Ground-state phase diagram of the Ising model on the sodalite net

The infinite sodalite net has sites (2,1,0), (1,2,0), (2,0,1), (0,2,1), (1,0,2), (0,1,2), repeated with periods (2,2,2), (2,−2,2) and (−2,2,2), with metric R² = x² + y² + z². Each site has a spin σ = ±1, and H = Σ J σᵢσⱼ, counting each pair once, with couplings labelled by symmetry class.

class | R² | example | pairs per site
1 | 2 | (2,1,0) to (1,2,0) | 2
3 | 6 | (1,2,0) to (2,0,1) | 4
4 | 8 | (2,1,0) to (0,1,2) | 2

Bound the ground-state energy per site, E₀, for all real J₁, J₃ and J₄.

With spatial averages C = ⟨σᵢσⱼ⟩, the energy per site is E = 2J₁C₁ + 4J₃C₃ + 2J₄C₄. An inequality that holds in every state of a small cluster can be averaged over all the cluster's symmetry images. That makes it a linear constraint on these moments in any configuration, periodic or not. Below, a, b, c, … are the values on a cluster's sites, in order, and brackets give the classes of their pairs.

On the triangle a (2,1,0), b (1,2,0), c (2,0,1) [ab, ac in class 1; bc in 3], ⟨(b+c−a)²⟩ = 3 − 4C₁ + 2C₃ ≥ 1, as the sum is odd, so L₁ = 1 − 2C₁ + C₃ ≥ 0.
On the right triangle a (2,1,0), b (2,0,1), c (0,2,1) [ab in 1; ac in 3; bc in 4], (b+c−a)² ≥ 1 gives L₂ = 1 − C₁ − C₃ + C₄ ≥ 0.
On (1,2,0), (2,0,1), (0,1,2) [all pairs in class 3], (a+b+c)² ≥ 1 gives L₃ = 1 + 3C₃ ≥ 0.
On the sites of L₂, (a+b−c)² ≥ 1 gives L₄ = 1 + C₁ − C₃ − C₄ ≥ 0.
On the sites of L₁, (a+b+c)² ≥ 1 gives L₅ = 1 + 2C₁ + C₃ ≥ 0.
On a (2,1,0), b (1,2,0), c (2,0,1), d (0,2,1), e (1,0,2) [ab, ac, bd, ce in 1; ad, ae, bc, de in 3; be, cd in 4], ⟨(a−b−c+d+e)²⟩ = 5 − 8C₁ + 8C₃ − 4C₄ ≥ 1, so L₆ = 1 − 2C₁ + 2C₃ − C₄ ≥ 0.
On the sites of L₆, ⟨(a+b+c+d+e)²⟩ = 5 + 8C₁ + 8C₃ + 4C₄ ≥ 1, so L₇ = 1 + 2C₁ + 2C₃ + C₄ ≥ 0.

These enclose a polytope with 6 vertices. As E is linear, its least value at a vertex bounds E₀ from below.

vertex | k with Lₖ = 0 | C₁ | C₃ | C₄ | E
I | 1, 2, 4, 6 | 1 | 1 | 1 | 2J₁ + 4J₃ + 2J₄
II | 3, 4, 5, 6 | −1/3 | −1/3 | 1 | (6J₄ − 2J₁ − 4J₃)/3
III | 3, 5, 7 | −1/3 | −1/3 | 1/3 | (2J₄ − 2J₁ − 4J₃)/3
IV | 1, 3, 6 | 1/3 | −1/3 | −1/3 | (2J₁ − 4J₃ − 2J₄)/3
V | 1, 2, 3, 7 | 1/3 | −1/3 | −1 | (2J₁ − 4J₃ − 6J₄)/3
VI | 2, 4, 5, 7 | −1 | 1 | −1 | 4J₃ − 2J₁ − 2J₄

Periodic structures realize these:
I: σ = +1 everywhere.
II: σ = +1 only where x ≡ 1 mod 2 (6-site cell).
III: σ = −1 only at (2,1,0), (1,2,0), (0,1,2), with periods (2,2,2), (2,−2,2), (−2,2,2) (6-site cell).
IV: σ = +1 only where x ≡ 0 mod 4 (12-site cell).
V: σ = −1 only at (1,2,0), (3,2,0), (2,3,0), (0,2,1), (0,1,2), (0,2,3), with periods (4,0,0), (0,4,0), (0,0,4) (12-site cell).
VI: σ = −1 only at (1,2,0), (3,2,0), (2,0,1), (0,1,2), (0,3,2), (2,0,3), with periods (4,0,0), (0,4,0), (0,0,4) (12-site cell).

As all 6 are realized, the bound is always exact. A realized vertex is a ground state wherever no adjacent vertex (in brackets) is lower:
I: J₁ + 2J₃ ≤ 0 (II), J₁ + 4J₃ + 2J₄ ≤ 0 (IV), J₁ + 4J₃ + 3J₄ ≤ 0 (V), J₁ + J₄ ≤ 0 (VI).
II: J₁ + 2J₃ ≥ 0 (I), J₄ ≤ 0 (III), J₁ ≥ 2J₄ (IV), 4J₃ ≥ J₁ + 3J₄ (VI).
III: J₄ ≥ 0 (II), J₁ ≥ 2J₄ (V), 4J₃ ≥ J₁ + 2J₄ (VI).
IV: J₁ + 4J₃ + 2J₄ ≥ 0 (I), 2J₄ ≥ J₁ (II), J₄ ≤ 0 (V).
V: J₁ + 4J₃ + 3J₄ ≥ 0 (I), 2J₄ ≥ J₁ (III), J₄ ≥ 0 (IV), 2J₃ ≥ J₁ (VI).
VI: J₁ + J₄ ≥ 0 (I), J₁ + 3J₄ ≥ 4J₃ (II), J₁ + 2J₄ ≥ 4J₃ (III), J₁ ≥ 2J₃ (V).

The last table starts from the box in which each moment has its own range, and admits the Lₖ by cluster size. It counts the region's vertices and those that a structure realizes. The searches whose results were kept took 0.7 s.

inequalities | vertices | realized | relative volume
none | 8 | 2 | 5.79
up to 3 sites | 6 | 4 | 1.29
up to 5 sites | 6 | 6 | 1.00